Ground-state bootstrap of a double well coupled to three harmonic modes

On the whole of ℝ⁴, with ħ = 1, H = 0.5p_x² + p_y² + 0.5p_z² + 0.5p_w² + V and
  V = 0.5(x² − 1)² + 0.5y² + 0.25x²y² + (z − y)² + 0.5(w − x)².
Bound the ground energy E₀ on both sides.

Bounds, including derived ones, are rounded outwards (lower ones down, upper ones up). Widths and growth factors come from the printed numbers, and keep two significant digits.

Expanded, V = 0.5x⁴ + 0.25x²y² − 0.5x² − xw + 1.5y² − 2yz + z² + 0.5w² + 0.5. The ground state is invariant under (y, z) → (−y, −z) and (x, w) → (−x, −w). The partial derivatives of V are
  V_x = 2x³ + 0.5xy² − x − w
  V_y = 0.5x²y + 3y − 2z
  V_z = −2y + 2z
  V_w = −x + w
Stationarity, ⟨[H, O]⟩ = 0, gives
  O = xp_x: ⟨p_x²⟩ = 2⟨x⁴⟩ + 0.5⟨x²y²⟩ − ⟨x²⟩ − ⟨xw⟩
  O = yp_y: ⟨p_y²⟩ = 0.25⟨x²y²⟩ + 1.5⟨y²⟩ − ⟨yz⟩
  O = zp_z: ⟨p_z²⟩ = −2⟨yz⟩ + 2⟨z²⟩
  O = wp_w: ⟨p_w²⟩ = −⟨xw⟩ + ⟨w²⟩
  O = xp_w − wp_x: −2⟨x³w⟩ − 0.5⟨xy²w⟩ − ⟨x²⟩ + 2⟨xw⟩ + ⟨w²⟩ = 0
  O = 0.5yp_z − zp_y: −0.5⟨x²yz⟩ − ⟨y²⟩ − 2⟨yz⟩ + 2⟨z²⟩ = 0
So E₀ = ⟨ε⟩, with ε = 1.5x⁴ + 0.75x²y² − x² − 2xw + 3y² − 4yz + 2z² + w² + 0.5.

Every state has ⟨O†O⟩ ≥ 0, and the ground state also has ⟨O†[H, O]⟩ ≥ 0, as O cannot lower its energy. For O = ∂_x + W, with a polynomial W, these are ⟨P⟩ ≥ 0 and ⟨N⟩ ≥ 0, where
  P = xV_x + W² − W_x, N = ½V_xx − 2WV_x + 0.5W_x² + W_y² + 0.5W_z² + 0.5W_w², and likewise in the other variables, with their own ⟨p²⟩ from above as the first term of P.

From below:
  O = ∂_x + 0.88x − 0.58w: P₁ = 2x⁴ + 0.5x²y² − 0.2256x² − 2.0208xw + 0.3364w² − 0.88
  O = ∂_y + 1.1y − 0.57z: P₂ = 0.25x²y² + 2.71y² − 2.254yz + 0.3249z² − 1.1
  O = ∂_z − 0.57y + 1.1z: P₃ = 0.3249y² − 3.254yz + 3.21z² − 1.1
  O = ∂_w − 0.58x + 0.79w: P₄ = 0.3364x² − 1.9164xw + 1.6241w² − 0.79
  ε − 0.5P₁ − P₂ − 0.5P₃ − 0.5P₄ = 0.5x⁴ + 0.25x²y² − 1.0554x² − 0.0314xw + 0.12755y² − 0.119yz + 0.0701z² + 0.01975w² + 2.985
This equals 2.4 + 0.25x²y² + Σ vᵀGv, where the positive pivots of G's Gaussian elimination show that it is a sum of squares:
  v = (x², 1), G = [0.5, −0.5352; −0.5352, 0.585], pivots ≈ 0.50, 0.012
  v = (w, x), G = [0.01975, −0.0157; −0.0157, 0.015], pivots ≈ 0.020, 0.0025
  v = (z, y), G = [0.0701, −0.0595; −0.0595, 0.12755], pivots ≈ 0.070, 0.077
Hence E₀ ≥ 2.4.

Give weight 1 to x and y and weight 2 to z, w and each momentum. Both conditions, for all O up to a total weight, and stationarity, for products of two such O, form a semidefinite program in the moments. Its least and greatest ⟨H⟩ bound E₀, and its duals are checked exactly. The width between the bounds is relative to the zero-point energy, E₀ − min V ≈ 3.00.

constraints | free moments | lower | upper | width | seconds
⟨V⟩ with position moments only | 9 | 0 | none | — | 0.06
weight 2, without ⟨O†[H, O]⟩ ≥ 0 | 9 | 2.50 | none | — | 0.08
weight 2 (12 operators) | 9 | 2.50 | 3.27 | 0.26 | 0.1
weight 3 (28 operators) | 35 | 2.988 | 3.11 | 0.041 | 0.3
weight 4 (72 operators) | 76 | 3.00144 | 3.00220 | 2.5×10⁻⁴ | 2
weight 5 (144 operators) | 220 | 3.0015800 | 3.0015891 | 3.0×10⁻⁶ | 34

Trial states give E₀ ≤ 3.31 (Hartree product) and E₀ ≤ 3.0015844 (20 oscillator states a variable). The bootstrap's upper bound passes the first at weight 2.

With constraints left out at weight 4, each bound's distance from the opposite end of the best interval, [3.0015800, 3.0015844], grows by the factor in brackets:

restriction | lower | upper
momenta appear in no product | 2.980 (×150) | 3.19 (×300)
no product of two momenta | 3.00060 (×6.8) | 3.0091 (×12)
no O above weight 2 mixes variables | 2.980 (×150) | 3.093 (×150)
⟨O†O⟩ only without momenta | 2.60 (×2800) | 3.056 (×88)
⟨O†[H, O]⟩ ≥ 0 only to weight 3, stationarity kept | 2.988 (×94) | 3.11 (×170)

The same constraints bound other means. The further columns are uncertified.

mean of | certified at weight 4 | a loose optimum at weight 2, without ⟨O†[H, O]⟩ ≥ 0 | Hartree product state
x² | [0.5248, 0.5271] | 1.071 | 0.43
y² | [0.52723, 0.52747] | 0.58 | 0.39
z² | [0.54333, 0.54350] | 0.58 | 0.35
w² | [0.7283, 0.7305] | 1.18 | 0.50
x²y² | [0.2603, 0.2615] | 0 within 10⁻⁴ | 0.17
z²w² | [0.3922, 0.3934] | not fixed | 0.18
y²w² | [0.3775, 0.3786] | not fixed | 0.20
x⁴ | [0.6729, 0.6757] | 1.148 | 0.48
p_x² | [0.6624, 0.6642] | 0.45 | 0.61

The loose optimum has ⟨x⁴⟩/⟨x²⟩² = 1.00, as if |x| took a single value, while the true ratio is in [2.421, 2.454]. The covariance of x² and y² is in [−0.0178, −0.0151], so they are anticorrelated. O = 0.84x + w − 0.07x³ − 0.01xy² has zero mean, ⟨O[H, O]⟩ ≤ 0.7714 and ⟨O²⟩ ≥ 1.4543, so E₁ − E₀ ≤ 0.531 (diagonalization gives 0.525).